Two-dimensional Be₂⁷⁺ at a bond length of 0.6: from a local energy fitted at a few configurations to a proof

An electron moves in the xz plane around two fixed nuclei on the z axis: A, of charge 4, at z = −0.3, and B, of charge 4, at z = 0.3. Its distances are a from A and b from B. E is the ground-state energy. In atomic units, without the constant Coulomb energy between A and B,
  H = −∇²/2 + V, with V = −4/a − 4/b.
A large variational calculation gives E ≈ −39.8219 (computed), and the continuum starts at 0. The task is to prove a lower bound without a basis set.

Use the elliptic coordinates λ = 5(a + b)/3 and μ = 5(a − b)/3, and let p = λ² − μ², so that λ ≥ 1, −1 ≤ μ ≤ 1 and V = −80λ/(3p). The lowest state is unique and has no nodes, so it is a function of λ and μ that is even in μ. With Δ = ∇²,
  |∇λ|² = 100(λ² − 1)/(9p), |∇μ|² = 100(1 − μ²)/(9p), ∇λ·∇μ = 0, Δλ = 100λ/(9p), Δμ = −100μ/(9p).

The local energy of φ = exp(−S) is
  W = Hφ/φ = V + ΔS/2 − |∇S|²/2.
For any state ψ of this form, integration by parts gives ⟨ψ|H − W|ψ⟩ = ∫|∇ψ − ψ∇φ/φ|²/2 ≥ 0, so E ≥ inf W (Barta's inequality). Here S must be finite inside the region. It may have cusps, but no kink across a line, which would add a delta function to W. It is easy to choose the coefficients that maximize the lowest W on a sample of configurations, but that proves nothing, since the optimum tends to push W down wherever it is not sampled. So minimize W numerically to find a counterexample, a simple configuration where W is lower, add it to the sample, and optimize again. The coefficients are rounded one at a time, optimizing the rest again. Rounding can lower W a little. The final bound is a round number just below inf W, and its gap to E comes from the printed numbers. Where W can diverge, the constraint is that its leading coefficient is not negative. Limits are for ε → 0⁺.

Take S = αλ + β ln(2 + μ²) + γ ln(0.2 + μ²) + δλ/(1 + λ), for which
  ∂S/∂λ = α + δ/(1 + λ) − δλ/(1 + λ)²,
  ∂S/∂μ = 2γμ/(0.2 + μ²) + 2βμ/(2 + μ²),
  ΔS = 100αλ/(9p) + 100δλ/(9p(1 + λ)) − 200δ(λ² − 1)/(9p(1 + λ)²) − 100δλ²/(9p(1 + λ)²) + 200δλ(λ² − 1)/(9p(1 + λ)³) + 200γ(1 − μ²)/(9p(0.2 + μ²)) − 200γμ²/(9p(0.2 + μ²)) − 400γμ²(1 − μ²)/(9p(0.2 + μ²)²) + 200β(1 − μ²)/(9p(2 + μ²)) − 200βμ²/(9p(2 + μ²)) − 400βμ²(1 − μ²)/(9p(2 + μ²)²).
The last three terms of S were picked by scanning about 17 simple ones, with constants sized from the variational wave function. That scan already optimized S over all configurations, and proved E ≥ −40.16 with
  S = 2.593λ − 2.976 ln(2 + μ²) − 0.194 ln(0.2 + μ²) − 0.4λ/(1 + λ).
Here the coefficients are found again from a sample, and the known optimum's gap to E sets how finely to round, and when to stop.

Begin with a sample of typical configurations, drawn at random from the variational wave function and moved to the nearest points of a coarse grid:
  λ = 1.6, μ = 1 (on the axis, 0.18 from B): W ≈ −27.35 + 5.698α − 2.374β − 5.935γ + 0.2107δ − (2.357α + 0.3487δ)²
  λ = 1.2, μ = 1 (on the axis, 0.060 from B): W ≈ −72.73 + 15.15α − 8.418β − 21.04γ + 2.087δ − (2.357α + 0.487δ)²
  λ = 1, μ = 0.5 (between A and B, 0.15 from B): W ≈ −35.556 + 7.4074α + 2.1948β − 10.974γ + 1.8519δ − (1.0476β + 5.2378γ)²
  λ = 1.1, μ = 1 (on the axis, 0.030 from B): W ≈ −139.7 + 29.1α − 17.64β − 44.09γ + 5.399δ − (2.357α + 0.5345δ)²
  λ = 1.04, μ = 1 (on the axis, 0.012 from B): W ≈ −339.87 + 70.806α − 45.389β − 113.47γ + 15.705δ − (2.357α + 0.56637δ)²

Round 1. The best coefficients for the sample are about δ = −0.44, γ = 0.22, β = −4.093 and α = 2.547, and the lowest W in it is then −38.74. That is above the computed E, so W must be lower somewhere else.
A counterexample is λ = 1 + ε, μ = 1 (at B), where
  εW → 25α/9 − 50β/27 − 125γ/27 + 25δ/36 − 40/3.
With these coefficients that is −0.0028, so W → −∞. Add it to the sample.

Round 2. The best coefficients for the sample are about δ = −0.44, γ = 0.22, β = −4.094 and α = 2.5474, and the lowest W in it is then −38.75. That is above the computed E, so W must be lower somewhere else.
A counterexample is λ = 1, μ = 0.99 (between A and B, 0.0030 from B), where
  W ≈ −1340.034 + 279.1736α − 182.3541β − 469.9442γ + 69.79341δ − (1.566023β + 3.954669γ)².
With these coefficients that is −47.11. Add it to the sample.

Round 3. The best coefficients for the sample are about δ = −0.3, γ = 0.21, β = −4.091 and α = 2.5286, and the lowest W in it is then −38.83. That is above the computed E, so W must be lower somewhere else.
A counterexample is λ = 1, μ = 0.9 (between A and B, 0.030 from B), where
  W ≈ −140.351 + 29.2398α − 15.1826β − 53.5437γ + 7.30994δ − (1.50984β + 4.20063γ)².
With these coefficients that is −45.77. Add it to the sample.

Round 4. The best coefficients for the sample are about δ = −0.42, γ = −0.29, β = −2.766 and α = 2.578, and the lowest W in it is then −39.64. That is above the computed E, so W must be lower somewhere else.
A counterexample is λ = 1, μ = 0 (between A and B, in the midplane), where
  W = 50α/9 + 50β/9 + 500γ/9 + 25δ/18 − 80/3.
With these coefficients that is −44.41. Add it to the sample.

Round 5. The best coefficients for the sample are about δ = 0.08, γ = −0.168, β = −3.172 and α = 2.502, and the lowest W in it is then −39.66. That is above the computed E, so W must be lower somewhere else.
A counterexample is λ = 1, μ = 0.8 (between A and B, 0.060 from B), where
  W ≈ −74.074 + 15.432α − 5.3141β − 30.444γ + 3.858δ − (1.4285β + 4.4896γ)².
With these coefficients that is −41.12. Add it to the sample.

Round 6. The best coefficients for the sample are about δ = −0.42, γ = −0.194, β = −2.976 and α = 2.5977, and the lowest W in it is then −40.14.
No configuration is much lower now. With S = 2.5977λ − 2.976 ln(2 + μ²) − 0.194 ln(0.2 + μ²) − 0.42λ/(1 + λ), the inequality W ≥ −40.17, with its denominators cleared, was verified rigorously for all configurations by Bernstein subdivision. That proves E ≥ −40.17, which leaves a gap of 0.35 to the computed E. This bound is worse than the −40.16 that the scan had already proved. Without rounding, the lowest W in the sample could reach −40.13 (computed). So no coefficients can give more than about that, and the rest of the gap needs more terms.